Extinction rate of a population with splitting and death by isolation

Each site of an infinite chain is empty (0) or holds a particle (1). Strings of adjacent sites change as follows:
1 → 0 at rate 1
010 → 101 at rate 0.5
010 → 000 at rate 2
Bound the gap α above the empty state: the supremum of the rates at which the mean particle number decays exponentially from every finite start.

Bounds are rounded outwards (lower ones down, upper ones up). Percentages come from the printed bounds.

Let [w] count the occurrences of a pattern w, with * for any site, and let a prime denote the expected rate of change. Empty sites can be eliminated, as in [10] = [1] − [11]. Then
[1]′ = −2.5[1] + 3[11] − 1.5[111]
[11]′ = −2[11] + [1*1] − [111] − 0.5[1*11] − 0.5[11*1] + [1111]
[1*1]′ = 0.5[1] − [11] − 7[1*1] + 5.5[111] + [1**1] + 2[1*11] + 2[11*1] − 5[1111] − 0.5[1**11] + 0.5[1*111] − 0.5[11**1] + 0.5[111*1]
[111]′ = −3[111] + 0.5[1*11] + 0.5[11*1] − [1111] − [11*11] + [11111]

Lower bounds. These equations need not close. It is enough to find a combination F, at least a multiple of the particle number, with F′ ≤ −γF in every finite configuration; then α ≥ γ.
- F = [1] has F′ = −2.5[1] + 3[11] − 1.5[111]. On the configurations 1, 11, 101, 111, 1001, 1011, 1101, 1111, −F′/F is 2.50, 1.00, 2.50, 1.00, 2.50, 1.50, 1.50, 1.00. In general −F′ − F = 1.5[010] ≥ 0, so α ≥ 1.
- F = 7[1] + 8[11] has F′ = −17.5[1] + 5[11] + 8[1*1] − 18.5[111] − 4[1*11] − 4[11*1] + 8[1111]. On the configurations 1, 11, 101, 111, 1001, 1011, 1101, 1111, −F′/F is 2.50, 1.36, 1.93, 1.43, 2.50, 1.50, 1.50, 1.46. In general −F′ − 1.35F = 0.05[1] + 0.2[11] + 2.5[111] + 4[0010] + 4[0100] ≥ 0, so α ≥ 1.35.
- F = 2[1] + 6[11] + [1*1] − [111] = 2[1] + 6[11] + [101] has F′ = −4.5[1] − 7[11] − [1*1] − 0.5[111] + [1**1] − 1.5[1*11] − 1.5[11*1] + 2[1111] − 0.5[1**11] + 0.5[1*111] − 0.5[11**1] + [11*11] + 0.5[111*1] − [11111]. On the configurations 1, 11, 101, 111, 1001, 1011, 1101, 1111, −F′/F is 2.25, 1.60, 2.00, 1.61, 2.00, 1.69, 1.69, 1.62. In general −F′ − 1.6F = 0.3[010] + 0.4[101] + 0.2[111] + 0.5[00010] + 0.5[01000] ≥ 0, so α ≥ 1.6.

Upper bounds. Ending the process once its particles span more than 3 sites only speeds the decay. The shapes 1, 11, 101, 111 then have the generator G = [[−3.5,0,0.5,0], [2,−2,0,0], [6,0,−7,0], [0,2,1,−3]]. The vector f = (0, 2, 0, 4) has −Gf = (0, 4, 0, 8) ≤ 2.00f, so α ≤ 2.00. Widths 2, 4, 6, 9, 12 with f optimized give 2.00, 1.836, 1.7881, 1.78587, 1.78585 (the last in 3 s).

An F with F′ ≥ −γF likewise gives α ≤ γ. Linear programs over the patterns up to each length, verified in integers, give:
length | α ≥ | α ≤ | seconds
1 | 1.00 | 2.50 | 0.2
2 | 1.36 | 2.50 | 0.2
3 | 1.64 | 1.811 | 0.2
4 | 1.751 | 1.7902 | 0.2
5 | 1.7783 | 1.78597 | 0.4
6 | 1.7843 | 1.78586 | 0.7
8 | 1.78577 | 1.78585 | 19

So 1.78577 ≤ α ≤ 1.78585, a width of 0.0045% of the upper bound. Counts of single sites reach 56% of the upper bound.